A moment hierarchy for spins 1/2 on a trivalent cage of 4 triangles and 14 hexagons

All 32 sites have spin s = 1/2. H = Σ J Sᵢ·Sⱼ over 48 bonds:
J = 1 on the path 1–2–…–32, 1–6, 1–7, 2–29, 3–16, 4–13, 5–10, 8–28, 9–11, 12–27, 14–25, 15–21, 17–30, 18–20, 19–32, 22–24, 23–32, 26–31
It has 4.3×10⁹ states and 8 site symmetries. Enclose its ground-state energy E₀.

Bounds are rounded outwards (lower ones down, upper ones up). Gaps and percentages come from the printed bounds.

Luttinger–Tisza. As a matrix, J + diag(μ) ⪰ 0 for μ = 2.23 on {1,11,18,24}, 2.97 on {2,3,12,13,14,16,17,25,26,27,29,30}, 2.91 on {4,5,8,15,21,28,31,32} and 1.85 on {6,7,9,10,19,20,22,23}. Then H + ½Σ μSᵢ² is a sum of squares, and E₀ ≥ −½Σ μ s(s+1) = −½(4×2.23×0.75 + 12×2.97×0.75 + 8×2.91×0.75 + 8×1.85×0.75) ≥ −30.990. With s² instead, unentangled states have ⟨H⟩ ≥ −10.330.

Or split H into solvable pieces and their symmetry images, and add up the minima. S(A) sums the spins on the sites A:
  S₂·S(1,3,29) ≥ −(1/2)×(3/2 + 1) = −1.25; likewise S₁₂·S(11,13,27), S₁₇·S(16,18,30) and S₂₅·S(14,24,26)
  S₅·S(4,6,10) ≥ −(1/2)×(3/2 + 1) = −1.25; likewise S₈·S(7,9,28), S₂₁·S(15,20,22) and S₃₂·S(19,23,31)
  0.5 S(1,6,7)² ≥ 0.5×(1/2)×(3/2) = 0.375; likewise S(9,10,11)², S(18,19,20)² and S(22,23,24)²
  0.5 S₃·S(4,16) ≥ −0.5×(1/2)×(1 + 1) = −0.5 [8 images]
  0.5 S₄·S(3,13) ≥ −0.5×(1/2)×(1 + 1) = −0.5; likewise S₁₅·S(14,16), S₂₈·S(27,29) and S₃₁·S(26,30)
Pairs in several pieces get their full J: 2×0.5 = 1 on 3–4, 3–16 (and pairs equivalent by symmetry). Subtract the squares' s(s+1) terms, 6×0.75 = 4.5. So E₀ ≥ −4×1.25 − 4×1.25 + 4×0.375 − 8×0.5 − 4×0.5 − 4.5 = −19. Luttinger–Tisza's optimum would make S₂·S(1,3,29) ≈ −2.23, below its minimum.

Singlets on 1–6, 2–29, 3–4, 5–10, 7–8, 9–11, 12–13, 14–25, 15–16, 17–30, 18–20, 19–32, 21–22, 23–24, 26–31, 27–28 give E₀ ≤ −16×0.75 = −12.

Matrix-product states of spin 0 keeping 10, 30, 100 and 300 multiplets (21 s) certify E₀ ≤ −15.854, −16.034, −16.050 and −16.050. From below, minimize ⟨H⟩ over moments that obey ⟨O†O⟩ ≥ 0 for O in a growing span of operators, and two commutator conditions that any ground state meets. Quadratics are Sᵢ·Sⱼ, Sᵢ×Sⱼ and the symmetric traceless tensors SᵢᵃSⱼᵇ. Gaps are relative to the best trial energy, −16.050:
  the identity and the 32 spins, which is Luttinger–Tisza with the best μ (82 moments, <0.1 s): E₀ ≥ −30.929, gap 93%
  + quadratics on the 48 bonds (534 moments, 0.6 s): E₀ ≥ −17.437, gap 8.6%
  + ⟨[H, Sᵢ·Sⱼ×Sₖ]⟩ = 0 on connected sites, where it needs no new moments (534 moments, 0.5 s): E₀ ≥ −17.394, gap 8.4%
  + ⟨[O†, [H, O]]⟩ ≥ 0 on bonds (543 moments, 0.8 s): E₀ ≥ −17.084, gap 6.4%
So −0.5339 ≤ E₀/32 ≤ −0.5015. Entanglement gains at least −10.33 + 16.05 = 5.72, and the enclosure's width, 1.034, is 18% of that.

The quadratics gain 13.492 in reaching −17.437. That bound barely changes without Sᵢ·Sⱼ, falls to −18.806 (10% of the gain lost) without Sᵢ×Sⱼ and barely changes without the tensors.

Uncertified mean ⟨Sᵢ·Sⱼ⟩ in the last relaxation (trial state in brackets), for 62 of the 496 pairs:
  distance 1: −0.462 (−0.533) on 4 pairs like 1–2, −0.243 (−0.120) on 8 pairs like 1–6, −0.357 (−0.291) on 8 pairs like 2–3, −0.403 (−0.391) on 8 pairs like 3–4, −0.386 (−0.390) on 4 pairs like 3–16, −0.311 (−0.275) on 4 pairs like 4–5, −0.438 (−0.414) on 8 pairs like 5–6
  distance 2: 0.220 (0.188) on 8 pairs like 1–3
  distance 3: −0.221 (−0.167) on 8 pairs like 1–4
  distance 4: 0.204 (0.106) on 2 pairs like 1–11
The pieces' gap of 18% arises as the trial state's unrounded correlations give S₂·S(1,3,29) ≈ −1.11 against −1.25, S₅·S(4,6,10) ≈ −1.10 against −1.25, 0.5 S(1,6,7)² ≈ 0.50 against 0.375, 0.5 S₃·S(4,16) ≈ −0.39 against −0.5 and 0.5 S₄·S(3,13) ≈ −0.39 against −0.5.

With ⟨H⟩ at most the trial energy, quadratics and commutators certify that in any ground state ⟨Sᵢ·Sⱼ⟩, averaged over the 8 pairs like 1–6, is in [−0.47, 0.02], which leaves its sign open. Likewise S(S+1) ≤ 34.9, so the total spin is at most 5.